Temple's bound for H₇⁶⁺ as a pentagonal bipyramid

Nuclei 1–5 (charge 1) are at height z = 0, 1.7 from the z axis, at azimuths 0°, 72°, …, 288°; nucleus 6 (charge 1) is at (0,0,1.6); nucleus 7 (charge 1) is at (0,0,−1.6). They are held fixed. An electron in ℝ³, at distances r₁, …, r₇ from them, has H = −½Δ − 1/r₁ − … − 1/r₇ in atomic units. We enclose its ground energy E from a trial function's mean ⟨H⟩ and variance σ².

Bounds are rounded outwards (lower ones down, upper ones up), and gaps come from the printed numbers. Each basis's ⟨H⟩ and Eckart's numerator are rounded up, and ρ and Eckart's denominator down.

The point group D₅h makes the sites within {1–5} and {6,7} equivalent. The distances, which the sums use unrounded, are
site | to 1 | to 2 | to 3 | to 4 | to 5 | to 6 | to 7 | others' charge/distance, summed | ⟨H⟩ in its 1s orbital
1 | 0 | 1.998 | 3.23 | 3.23 | 1.998 | 2.33 | 2.33 | 2.48 | −2.89
6 | 2.33 | 2.33 | 2.33 | 2.33 | 2.33 | 0 | 3.2 | 2.45 | −2.89

The ground state has no node, so the group leaves it unchanged, and all trial functions below are invariant too. If ρ is at most the next level of that symmetry, then ⟨(H−E)(H−ρ)⟩ ≥ 0, so E ≥ ⟨H⟩ − σ²/(ρ − ⟨H⟩) once ⟨H⟩ < ρ. Birman–Schwinger with N Sturmian shells on each of the 7 sites and a bounded tail certifies these floors under the first three such levels:
N | lowest | second | third | time
2 | −4.63 | −4.49 | −3.50 | 30 ms
4 | −3.58 | −2.62 | −2.13 | 30 ms
6 | −3.54 | −2.42 | −2.06 | 40 ms
8 | −3.53 | −2.39 | −2.05 | 50 ms
12 | −3.53 | −2.38 | −2.05 | 0.2 s
20 | −3.524 | −2.368 | −2.046 | 3.8 s
So take ρ = −2.37.

As a first trial function u, add up
9e^(−0.6rᵢ²) + 4e^(−4rᵢ²) for i = 1–5;
10e^(−0.6rᵢ²) + 4e^(−4rᵢ²) for i = 6,7.
With T = −½Δ and V = T − H, normalized u has ⟨T⟩ = 0.47, ⟨V⟩ = 3.87, ‖Tu‖² = 0.824, 2⟨Tu,Vu⟩ = 4.917 and ⟨V²⟩ = 16.113. So ⟨H⟩ is in [−3.40, −3.39] and σ² = ‖Hu‖² − ⟨H⟩² ≈ 0.824 − 4.917 + 16.113 − 11.518, from unrounded integrals, is at most 0.503, which gives E ≥ −3.40 − 0.503/1.02 ≥ −3.90.

Now give each site Gaussians with exponents 0.03×2.5ʲ, j = 0–31 for s, 1–10 for p, 1–6 for d and 2–4 for f, and keep their combinations of that symmetry; the interval integrals take 21 s. Temple uses the Ritz vector, and Lehmann's bound is Temple's maximized over the basis, which grows in j or in angular momentum, whichever gives the smaller σ². The split is the percentage of σ² within 0.1 of a site, from 0.1 to 1, and beyond 1 (uncertified).
basis | size | ⟨H⟩ | σ² ≤ | split | Temple | Lehmann | its gap/(−E)
s, j≤3 | 8 | −3.375 | 0.648 | 25/47/28 | −4.02 | −3.95 | 16%
sp, j≤3 | 14 | −3.474 | 0.410 | 35/52/13 | −3.85 | −3.83 | 10%
sp, j≤6 | 26 | −3.511 | 0.236 | 74/15/11 | −3.72 | −3.70 | 5.4%
sp, j≤10 | 42 | −3.5130 | 0.0723 | 55/10/35 | −3.577 | −3.569 | 1.6%
sp, j≤15 | 52 | −3.5130 | 0.0369 | 12/19/69 | −3.546 | −3.538 | 0.71%
spd, j≤15 | 70 | −3.52264 | 0.00471 | 85/3/12 | −3.5268 | −3.5266 | 0.11%
spd, j≤20 | 80 | −3.522645 | 0.00114 | 37/14/49 | −3.52364 | −3.52352 | 0.025%
spdf, j≤20 | 89 | −3.522749 | 0.000420 | 96/1/3 | −3.52312 | −3.52311 | 0.010%
spdf, j≤25 | 99 | −3.5227498 | 5.90×10⁻⁵ | 73/7/20 | −3.522801 | −3.522798 | 0.0014%
spdf, j≤31 | 111 | −3.5227498 | 2.09×10⁻⁵ | 23/21/56 | −3.522768 | −3.522766 | 0.00046%
In the last row Temple's bound is 2.09×10⁻⁵/1.15 ≈ 1.8×10⁻⁵ under ⟨H⟩, and beats the Sturmian floor −3.524.

Raising the top exponent from 2.7×10⁶ to 2.7×10⁸ divides σ² by 7.1 and lifts Temple's bound by 0.00032, while the unrounded ⟨H⟩ moves by less than 10⁻⁹. A missing cusp costs variance in proportion to (charge × ψ)² at the site. The best ψ has |ψ| = 0.23 at {1–5} and |ψ| = 0.23 at {6,7}, which, counting every site, predicts shares of 71% and 29%; within 0.1 of the sites, the row spdf, j≤20 has 72% and 28%. In the row sp, j≤15, Lehmann's vector cuts Temple's error, measured from −3.5227498, 1.5-fold although only 94% of it is the wanted state; 5% is the last row's second Ritz state, at −2.37.

Leaving out some of the 111 functions moves the two unrounded bounds as follows:
left out | ⟨H⟩ rises by | Lehmann falls by
j>10 | 5.0×10⁻⁶ | 0.031
exponents up to 0.075 | 6.0×10⁻⁷ | 2.4×10⁻⁶
p | 0.0023 | 0.012
d | 0.0024 | 0.0051
f | 0.00010 | 0.00040
those on {1–5} | 0.034 | 0.025
those on {6,7} | 0.011 | 0.0052

The second level's floor from N = 2, −4.49, is under E itself and can't serve as ρ. With ρ = −2.62 from N = 4, Temple's last gap would be 2.3×10⁻⁵ in place of 1.8×10⁻⁵. Ignoring symmetry, ρ couldn't exceed the first excited level, about −2.922 (uncertified), which would widen the gap at least 1.9-fold. Lehmann's method with two levels under ρ = −2.05 gives E ≥ −3.522762. Its floor for the second level of this symmetry, with the second Ritz value, puts that level in [−2.36612, −2.36591], which is [1.15662, 1.15686] above E. By Eckart's inequality, at most (⟨H⟩ − E)/(ρ − E) ≤ 1.3×10⁻⁵/1.15 ≤ 1.2×10⁻⁵ of the last Ritz vector's squared norm lies outside the true state. Altogether −3.522762 ≤ E ≤ −3.5227498.